How much do the electrons of W¹⁵⁺ repel?

The tungsten ion W¹⁵⁺ has 59 electrons and a fixed nucleus, with H = Σᵢ(−½∇ᵢ² − 74/rᵢ) + W (continuum, nonrelativistic, atomic units), where W sums 1/rᵢⱼ over 1711 pairs. Bound ⟨W⟩ and ⟨Σ1/rᵢ⟩ in an exact ground state, of energy E.

Bounds are rounded outwards (lower ones down, upper ones up). The gap and percentages come from the printed numbers.

The Hartree–Fock determinant [Kr] 4d¹⁰ 4f¹³ ²F° gives E ≤ −15212. So for any number t, a lower bound L on H + tW gives, in the ground state, t⟨W⟩ ≥ L − E ≥ L + 15212. Smearing the 59 electrons to Gaussians of width s lowers their repulsion, and their difference from a screening charge (charges q shaped like exp(−r²/a²)) has a positive Coulomb energy. Dropping that square gives Onsager's inequality W ≥ Σᵢu(rᵢ) − D, with u(r) = maxₛ[Σq erf(r/√(a² + s²))/r − 1/(√(2π)s)] and D = ΣΣqq′/√(π(a² + a′²)). That leaves independent electrons, whose lowest levels we add up. At t = 0, (q, a) = (1.8, 0.02), (6, 0.058), (16.6, 0.15), (34.4, 0.43) gives D ≤ 5377.23 (the unrounded sum of self-energies near 64.6, 248, 733, 1098 and cross terms near 199, 223, 162, 699, 537, 1415). At a few radii, with one term for each Gaussian and the smeared electron's self-energy last, adding the terms as rounded:

r | best s | u(r) | screened charge 74 − ru
0.01 | 0.014 | 79 + 112 + 124 + 90 − 28 = 377 | 70.2
0.02 | 0.016 | 66 + 109 + 123 + 90 − 25 = 363 | 66.7
0.05 | 0.025 | 35.0 + 88.5 + 118.9 + 89.7 − 16.0 = 316.1 | 58.2
0.1 | 0.039 | 18.0 + 57.4 + 106.0 + 88.3 − 10.2 = 259.5 | 48.1
0.2 | 0.066 | 9.0 + 30.0 + 76.0 + 83.3 − 6.0 = 192.3 | 35.5
0.5 | 0.15 | 3.60 + 12.00 + 33.17 + 60.51 − 2.66 = 106.62 | 20.7
1 | 0.35 | 1.80 + 6.00 + 16.60 + 34.03 − 1.14 = 57.29 | 16.7

Lower bounds on the filled levels of −½∇² − 74/r + u are 1s² −2376.59, 2s² −404.17, 2p⁶ −389.33, 3s² −102.58, 3p⁶ −95.42, 3d¹⁰ −81.74, 4s² −30.42, 4p⁶ −27.35, 4d¹⁰ −21.62, 4f¹³ −13.98, so E ≥ −10115.46 − 5377.23 ≥ −15493. That gap, 281 or 1.8% of the upper bound's size, gets divided by t, so t can't be small, while a large t distorts the atom.

The ground state's kinetic energy is |E| (virial theorem), so rescaling it gives the sharper 2|E| − t⟨W⟩ ≤ 2√(|E||L|). As |E| − √(|E||L|) grows with |E| here, 15212 may stand for |E|. The table shows both versions.

t | L | ⟨W⟩, plain | ⟨W⟩, rescaled
−1 | −21733 | ≤ 6521 | ≤ 5941
−0.95 | −21366 | ≤ 6478 | ≤ 5930
−0.7 | −19610 | ≤ 6283 | ≤ 5885
−0.5 | −18311 | ≤ 6198 | ≤ 5911
−0.3 | −17107 | ≤ 6317 | ≤ 6132
−0.2 | −16543 | ≤ 6655 | ≤ 6516
−0.1 | −16005 | ≤ 7930 | ≤ 7830
0.1 | −15013 | ≥ 1990 | ≥ 1996
0.2 | −14571 | ≥ 3205 | ≥ 3239
0.3 | −14166 | ≥ 3486 | ≥ 3548
0.5 | −13471 | ≥ 3482 | ≥ 3587
0.7 | −12897 | ≥ 3307 | ≥ 3443
1 | −12171 | ≥ 3041 | ≥ 3210

At t = −0.7, with u and D multiplied by 0.3, (q, a) = (1.8, 0.02), (5.7, 0.054), (16.2, 0.13), (35.4, 0.28) gives 0.3D ≤ 2171.30 (the unrounded sum of self-energies near 19.4, 72.0, 242, 536 and cross terms near 60.3, 75.0, 76.8, 222, 240, 629) and, per electron, the lower bounds 1s² −2609.20, 2s² −583.03, 2p⁶ −577.73, 3s² −230.71, 3p⁶ −227.71, 3d¹⁰ −222.06, 4s² −119.81, 4p⁶ −118.14, 4d¹⁰ −115.04, 4f¹³ −110.82, so H + tW ≥ −17438.64 − 2171.30 ≥ −19610. Hence ⟨W⟩ ≤ 2(15212 − √(15212 × 19610))/(−0.7) ≤ 5885.

At t = 0.5, with u and D multiplied by 1.5, (q, a) = (5.3, 0.036), (19, 0.15), (23.1, 0.56), (10.2, 5.9) gives 1.5D ≤ 5381.82 (the unrounded sum of self-energies near 467, 1440, 570, 10.6 and cross terms near 1105, 369, 15.5, 1281, 55.6, 67.3) and, per electron, the lower bounds 1s² −2284.48, 2s² −339.97, 2p⁶ −319.75, 3s² −64.73, 3p⁶ −56.03, 3d¹⁰ −39.60, 4s² −8.67, 4p⁶ −5.71, 4d¹⁰ −0.75, 13 at the edge of the continuum −0.01, so H + tW ≥ −8088.27 − 5381.82 ≥ −13471. Hence ⟨W⟩ ≥ 2(15212 − √(15212 × 13471))/0.5 ≥ 3587.

So 3587 ≤ ⟨W⟩ ≤ 5885, around the determinant's 5137. The width is 45% of that value and 8.2 times the energy gap, and rescaling removed 15% of the plain interval. The virial theorem also gives 74⟨Σ1/rᵢ⟩ = ⟨W⟩ + 2|E|, so ⟨Σ1/rᵢ⟩ is between (3587 + 30424)/74 ≥ 459 and (5885 + 30986)/74 ≤ 499. The determinant has 2 × 73.5 + 2 × 17.3 + 6 × 17.3 + 2 × 6.6 + 6 × 6.6 + 10 × 6.5 + 2 × 2.9 + 6 × 2.8 + 10 × 2.6 + 13 × 2.3 ≈ 482, subshell by subshell. The ratio of repulsion to nuclear attraction, ⟨W⟩/(⟨W⟩ + 2|E|), lies between 0.103 and 0.163.